A particle in a decomino

· A B C ·
D E F G H
I J · · ·

A to J are unit squares. Bound the lowest eigenvalue λ of the continuum −∇² in the lettered region, with ψ = 0 on its walls. Then bound the probabilities of some well-occupied squares.

Bounds, including those on probabilities, are rounded outwards (lower ones down, upper ones up). Gaps and the probabilities' ranges come from the printed bounds.

Enlarging the region lowers λ, so the enclosing 5×3 box gives λ ≥ π²(1/25 + 1/9) ≥ 1.491. Rounding it into a disc of the same area 10 also lowers it (Faber–Krahn), so λ ≥ 2.4048²π/10 ≥ 1.816. Along a wall-to-wall chord of length ℓ, the kinetic energy is at least π²/ℓ² per unit probability. Summed over the axis-parallel chords through a point, 1/ℓ² is 1/25 + 1/9 = 34/225 in E; 1/9 + 1/9 = 2/9 in A; 1/25 + 1/4 = 29/100 in D, F and G; 1/9 + 1/4 = 13/36 in B, C and J; 1/4 + 1/4 = 1/2 in I; 1/25 + 1 = 26/25 in H. So λ ≥ 34π²/225 ≥ 1.491.

The inscribed 3×2 rectangle ABCEFG gives λ ≤ 13π²/36 ≤ 3.565. A better trial state mixes the normalized ground states of two rectangles, each extended by zero: u₁ on ABCEFG (3×2, level 3.565) and u₂ on DEIJ (2×2, level 4.935). Where they overlap, (∫uᵢuⱼ, ∫∇uᵢ·∇uⱼ) is (0.0593, −0.353) for u₁u₂. These are rounded to the safe side, and ψ = 10u₁ + 3u₂ has ∫ψ² ≥ 112.558 and ∫|∇ψ|² ≤ 379.735, so λ ≤ 3.374.

Hersch's method gives each shared edge its own number p, and adds p∫ψ² over that edge to the energy on one side and −p∫ψ² on the other, which changes nothing in total. Each square then separates into intervals with these Robin coefficients at their ends (∞ at walls), and λ is at least the lowest square's level. The table gives each interval's two coefficients and its ground state, with rounded constants and coordinates measured within the square, and adds up the exact levels, each rounded down.

square | x ends: ground state | y ends: ground state | level ≥
A | (∞, −0.2): sin(1.43x) | (−0.7, ∞): sin(0.921(1−y)) | 2.050 + 0.847 = 2.897
B | (0.2, 0.7): cos(0.889x − 0.22) | (−0.2, ∞): sin(1.43(1−y)) | 0.789 + 2.050 = 2.839
C | (−0.7, ∞): sin(0.921(1−x)) | (−0.2, ∞): sin(1.43(1−y)) | 0.847 + 2.050 = 2.897
D | (∞, −1.1): sinh(0.553x) | (0.4, ∞): sin(1.79(1−y)) | −0.307 + 3.206 = 2.899
E | (1.1, 0.4): cos(1.12x − 0.78) | (1.1, 0.7): cos(1.24y − 0.73) | 1.253 + 1.536 = 2.789
F | (−0.4, 0.7): sin(0.135(1−x) + 0.19) | (∞, 0.2): sin(1.69y) | 0.018 + 2.851 = 2.869
G | (−0.7, 2.6): sin(0.221(1−x) + 0.085) | (∞, 0.2): sin(1.69y) | 0.048 + 2.851 = 2.899
H | (−2.6, ∞): sinh(2.57(1−x)) | (∞, ∞): sin(πy) | −6.604 + 9.869 = 3.265
I | (∞, −0.5): sin(1.17x) | (∞, −0.4): sin(1.26y) | 1.358 + 1.598 = 2.956
J | (0.5, ∞): sin(1.84(1−x)) | (∞, −1.1): sinh(0.553y) | 3.373 − 0.307 = 3.066

Hence λ ≥ 2.789, set by E. Subdividing tightens this. Each row below uses the optimal p on its grid for the lower bound, and Rayleigh–Ritz with piecewise biquadratic functions for the upper one. Graded parts grow as 1:3:5:… from both ends.

parts per side | numbers p | functions | lower | upper | gap/upper | time
1 | 12 | 25 | 2.865 | 3.203 | 11% | 5 ms
2 equal | 64 | 129 | 3.010 | 3.171 | 5.1% | 10 ms
4 equal | 288 | 577 | 3.088 | 3.160 | 2.3% | 30 ms
8 equal | 1216 | 2433 | 3.124 | 3.155 | 0.98% | 80 ms
8 graded | 1216 | 2433 | 3.135 | 3.153 | 0.57% | 80 ms
16 graded | 4992 | 9985 | 3.1470 | 3.1519 | 0.16% | 0.4 s

The certificate's 2.789 closes 73% of the gap between Faber–Krahn's 1.816 and the upper bound 3.1519.

Add a potential ±v where the ground state has probability P. As a trial state it gives λ(±v) ≤ λ ± vP, so with λ ≤ 3.1519, Hersch's lower bounds on λ(+v) and λ(−v) confine P.

place | v | λ(+v) ≥ | λ(−v) ≥ | proved range of P | best trial state
F | 0.5 | 3.2562 | 3.0204 | 20.8% to 26.3% | 23.7%
E | 0.5 | 3.2528 | 3.0160 | 20.1% to 27.2% | 23.4%
B | 0.5 | 3.2413 | 3.0343 | 17.8% to 23.6% | 20.8%
A | 1 | 3.2329 | 3.0360 | 8.1% to 11.6% | 9.8%